Handy–Bessis bounds for a symmetric top in the potential 8 cos²θ, with M = 2 and K = −1

A symmetric top, whose axis is at an angle θ to a field, has H = J² + V with V = 8 cos²θ. Energies are in units of the rotational constant B, and leave out the constant (A − B)K². The angular momentum is M = 2 about the field and K = −1 about the axis, and J is not truncated. Bound the lowest level of this sector, E₀.

Bounds, including derived ones, are rounded outwards (lower ones down, upper ones up). Widths and widening factors come from the printed numbers.

Let z = cos θ, with a prime for d/dz. The lowest state has no node, so μₜ = ∫zᵗ Gψ dz, with G = (1 − z)^(3/2) (1 + z)^(1/2), are the moments of a positive measure. For a test function Gh, (H − E)Gh = GR with
  R = (z² − 1)h″ + (6z + 2)h′ + (8z² + 6 − E)h.
At E = E₀, ∫GRψ dz = 0. Taking h = zᵗ gives
  8μₜ₊₂ + [(t + 2)(t + 3) − E]μₜ + 2tμₜ₋₁ − t(t − 1)μₜ₋₂ = 0
With μ₀ = 1, in terms of E and μ₁,
  μ₂ = −0.75 + 0.125E
  μ₃ = −0.25 − 1.5μ₁ + 0.125Eμ₁
  μ₄ = (136 − 26E + E² − 32μ₁)/64
  μ₅ = (96 − 8E + 408μ₁ − 42Eμ₁ + E²μ₁)/64
  μ₆ = (−6160 + 1324E − 68E² + E³ + 2112μ₁ − 96Eμ₁)/512

Their Hankel matrix must be positive, also when weighted by 1 − z². For instance,
  μ₂ − μ₁² = −0.75 + 0.125E − μ₁² ≥ 0
  μ₂μ₄ − μ₃² = (−848 + 292E − 32E² + E³ − 192μ₁ − 1152μ₁² + 192Eμ₁² − 8E²μ₁²)/512 ≥ 0
Where that fails, some h has R > 0, which the integral above forbids at E₀. At E = 7,
  h = −z² + 3z + 7
  h′ = −2z + 3
  h″ = −2
  R = −8z⁴ + 24z³ + 43z² + 11z + 1
R is positive for −1 < z < 1, with minimum 0.23 at z ≈ −0.147. As h > 0 too, the local energy E + R/h exceeds E, and E₀ > 7 (Barta).
At E = 7.51,
  h = z⁴ − 1.2z³ − 5.5z² + 3.4z + 11.74
  h′ = 4z³ − 3.6z² − 11z + 3.4
  h″ = 12z² − 7.2z − 11
  R = 8z⁶ − 9.6z⁵ − 9.51z⁴ + 8.212z³ + 6.025z² + 0.466z + 0.0726
R is positive for −1 < z < 1, with minimum 0.063 at z ≈ −0.0426. Also h > 0, so E₀ > 7.51.
At E = 8.1,
  h = z² − 0.5z − 2
  h′ = 2z − 0.5
  h″ = 2
  R = 8z⁴ − 4z³ − 4.1z² + 2.05z + 1.2
R is positive for −1 < z < 1, with minimum 0.14 at z ≈ −0.467. Here h < 0, so the local energy E + R/h is below E, and E₀ < 8.1.
At E = 7.59,
  h = −z⁴ + 4z³ + 13z² − 7z − 25.55
  h′ = −4z³ + 12z² + 26z − 7
  h″ = −12z² + 24z + 26
  R = −8z⁶ + 32z⁵ + 69.59z⁴ + 25.64z³ − 7.07z² − 2.87z + 0.6245
R is positive for −1 < z < 1, with minimum 0.094 at z ≈ 0.203. Here h < 0, so the local energy E + R/h is below E, and E₀ < 7.59.
The table has the best bounds found as more moments are used, each with an exactly checked h. Diagonalization guides the search for E. The interval's width is relative to the first excitation energy in this sector, E₁ − E₀ ≈ 7.15.

moments up to | matrix size | E₀ | width | seconds
z² | 2 | [5.9, 14.1] | 1.1 | 0.03
z⁴ | 3 | [7.07, 7.96] | 0.12 | 0.03
z⁶ | 4 | [7.521, 7.575] | 0.0076 | 0.04
z⁸ | 5 | [7.5461, 7.5479] | 2.5×10⁻⁴ | 0.04
z¹⁰ | 6 | [7.546955, 7.546988] | 4.6×10⁻⁶ | 0.05
z¹² | 7 | [7.54697183, 7.54697228] | 6.3×10⁻⁸ | 0.06

With moments up to z⁶: leaving out the matrix weighted by 1 − z² widens the interval to [7.520, 7.65], by a factor of 2.4.

Perturbation theory about the free top multiplies its lowest state by 1 + h₁ + h₂ + …, with
  h₁ = (8z − 12z²)/21
  h₂ = (−1088z + 960z² − 1568z³ + 1176z⁴)/9261
Its partial sums, of the terms as rounded, compare with the best bounds on E₀ as follows.

order | energy term | sum | (sum − nearer bound)/(E₁ − E₀)
0 and 1 | 166/21 ≈ 7.904762 | 7.904762 | 0.050
2 | −4096/9261 ≈ −0.442285 | 7.462477 | −0.012
3 | ≈ 0.088986 | 7.551463 | 6.3×10⁻⁴
4 | ≈ 0.002036 | 7.553499 | 9.1×10⁻⁴
5 | ≈ −0.009053 | 7.544446 | −3.5×10⁻⁴
6 | ≈ 0.002399 | 7.546845 | −1.8×10⁻⁵

Let E* be the lowest level for M = 3. With test functions (1 − z)² (1 + z) h,
  R = (z² − 1)h″ + (8z + 2)h′ + (8z² + 12 − E)h
  8μₜ₊₂ + [(t + 3)(t + 4) − E]μₜ + 2tμₜ₋₁ − t(t − 1)μₜ₋₂ = 0
  μ₂ = −1.5 + 0.125E
  μ₃ = −0.25 − 2.5μ₁ + 0.125Eμ₁
  μ₄ = (376 − 42E + E² − 32μ₁)/64
At E = 12.7,
  h = −z² + 2z + 7
  h′ = −2z + 2
  h″ = −2
  R = −8z⁴ + 16z³ + 38.7z² + 10.6z + 1.1
R is positive for −1 < z < 1, with minimum 0.32 at z ≈ −0.153. Also h > 0, so E* > 12.7.
At E = 13.4,
  h = z² − 0.45z − 2.5
  h′ = 2z − 0.45
  h″ = 2
  R = 8z⁴ − 3.6z³ − 3.4z² + 1.03z + 0.6
R is positive for −1 < z < 1, with minimum 0.079 at z ≈ −0.398. Here h < 0, so the local energy E + R/h is below E, and E* < 13.4.
Moments up to z¹² put E* in [13.17082554, 13.17082564], and E* − E₀ in [5.62385326, 5.62385381].